The scattering parameter of the tail 1/r⁸ − 1/r¹⁰ outside a hard core in two dimensions, |m| = 1, bounded by its Born series

In the continuum in two dimensions, H = −∇² + g v(r) (ħ = 1, mass ½), with v(r) = 1/r⁸ − 1/r¹⁰ outside a hard core at r = 1, where the wavefunction vanishes. At zero energy and |m| = 1 the radial function R approaches r − a/r. How tightly do N Born terms confine a at g = 250 and g = −108, and what changes with |m| = 2?

Bounds are rounded outwards (lower ones down, upper ones up), as is the limit on the eigenvalues x, but coefficients in formulas go to the nearest. Percentages, except shares of μ, come from the printed numbers.

Expand r R = Σ(−g)ⁿfₙ from the free solution f₀ = r² − 1. Later orders are bounded and solve −fₙ₊₁″ + fₙ₊₁′/r = v fₙ with fₙ₊₁(1) = 0. Then a = 1 + m₀g − m₁g² + m₂g³ − …, with mₙ = fₙ₊₁(∞).

v f₀ = 1/r⁶ − 2/r⁸ + 1/r¹⁰
f₁ = 1/80 − 1/(24r⁴) + 1/(24r⁶) − 1/(80r⁸)
m₀ = 1/80 = 0.0125
v f₁ = 1/(80r⁸) − 1/(80r¹⁰) − 1/(24r¹²) + 1/(12r¹⁴) − 13/(240r¹⁶) + 1/(80r¹⁸)
f₂ = 11/201600 − 1/(3840r⁶) + 1/(6400r⁸) + 1/(2880r¹⁰) − 1/(2016r¹²) + 13/(53760r¹⁴) − 1/(23040r¹⁶)
m₁ = 11/201600 ≈ 0.00005456349
m₂ = 367/1257984000, m₃ ≈ 1.602259×10⁻⁹, m₄ ≈ 8.842665×10⁻¹², m₅ ≈ 4.884858×10⁻¹⁴

These are moments of a positive measure μ on the eigenvalues x of the Birman–Schwinger kernel K = √v (−∇²)⁻¹ √v, and a − 1 = ∫ g dμ/(1 + gx). Here Tr K = 1/120 ≈ 0.0083333 and Tr K² = 13/403200 ≈ 0.000032242, which exceeds each x², so 0 < x < 1/176. For g > −176, Jensen's inequality for dμ shows that 1 + (g/80)/(1 + 11g/2520) is below a for repulsion and above it for attraction. For x dμ it gives a ≤ 1 + g/80 − (11g²/201600)/(1 + 367g/68640). For (1 − 176x)dμ, whose mean is (m₁ − 176m₂)/(m₀ − 176m₁) = 253/227760, it gives a ≥ 1 + 0.00360080g/(1 + 253g/227760) + (34243g/3847872)/(1 + g/176). With m₀m₂ − m₁² = 283/422682624000, m₀m₃ − m₁m₂ ≈ 4.1101×10⁻¹² and m₁m₃ − m₂² ≈ 2.3146×10⁻¹⁵, the two-point Gauss rule sharpens the first formula to 1 + (g/80 + 0.0000221704g²)/(1 + 443g/72165 + 3.45703×10⁻⁶ g²). Decimals are shown rounded, while these formulas, the Born sums and the bounds use unrounded ones. The tables use such rules for N moments, fixing nodes at the ends of the range as needed (Radau, Lobatto), and gaps are relative to a − 1 as found by direct integration.

At g = 250 the series diverges, its radius being below m₀/m₁ ≈ 229.1:
N | Born sum | lower | upper | gap
1 | 4.125 | 2.29 | 4.13 | 112%
2 | 0.7148 | 2.49 | 2.717 | 14%
3 | 5.273 | 2.623 | 2.666 | 2.6%
4 | −0.9857 | 2.6397 | 2.6489 | 0.56%
5 | 7.650 | 2.64065 | 2.64164 | 0.060%
6 | −4.276 | 2.6415119 | 2.641583 | 0.0043%
Direct integration (uncertified) gives 2.6415171, so the upper bound has 80% of the slack at N = 4.

At g = −108 the sector has no bound state, since 108 < 176:
N | Born sum | lower | upper | gap
1 | −0.3500 | −2.50 | −0.35 | 74%
2 | −0.9864 | −2.00 | −1.55 | 16%
3 | −1.354 | −1.930 | −1.856 | 2.6%
4 | −1.572 | −1.909 | −1.8923 | 0.58%
5 | −1.702 | −1.8961 | −1.894010 | 0.072%
6 | −1.779 | −1.894165 | −1.8940728 | 0.0032%
Direct integration (uncertified) gives −1.8940742, so the four-term sum misses by 11% and the Gauss rule by 0.061%.

With |m| = 2, R approaches r² − a/r², r²R = Σ(−g)ⁿfₙ, f₀ = r⁴ − 1 and −fₙ₊₁″ + 3fₙ₊₁′/r = v fₙ with fₙ₊₁(1) = 0:
v f₀ = 1/r⁴ − 1/r⁶ − 1/r⁸ + 1/r¹⁰
f₁ = 11/240 − 1/(12r²) + 1/(32r⁴) + 1/(60r⁶) − 1/(96r⁸)
m₀ = 11/240 ≈ 0.04583333
v f₁ = 11/(240r⁸) − 31/(240r¹⁰) + 11/(96r¹²) − 7/(480r¹⁴) − 13/(480r¹⁶) + 1/(96r¹⁸)
f₂ = 13/151200 − 11/(14400r⁶) + 31/(23040r⁸) − 11/(13440r¹⁰) + 7/(92160r¹²) + 13/(120960r¹⁴) − 1/(30720r¹⁶)
m₁ = 13/151200 ≈ 0.00008597884
m₂ = 53/179712000, m₃ ≈ 1.085609×10⁻⁹
Now Tr K = 1/160 = 0.00625 and Tr K² = 37/2419200 ≈ 0.000015294, so 0 < x < 1/255. For g > −255, 1 + 0.0270132g/(1 + 2711g/6015360) + 0.0188202g/(1 + g/255) ≤ a ≤ 1 + 11g/240 − (13g²/151200)/(1 + 371g/108160). At g = 250 that is 9.445 ≤ a ≤ 9.566, around the integrated 9.4968, a gap of 1.4% instead of 2.6%. The Gauss rule 1 + (11g/240 + 0.0000966208g²)/(1 + 8233g/2066520 + 1.03904×10⁻⁶ g²) gives a ≥ 9.4898. Numerically, the largest x is 1/266.6 instead of 1/181.0, and its share of μ 45% instead of 76%.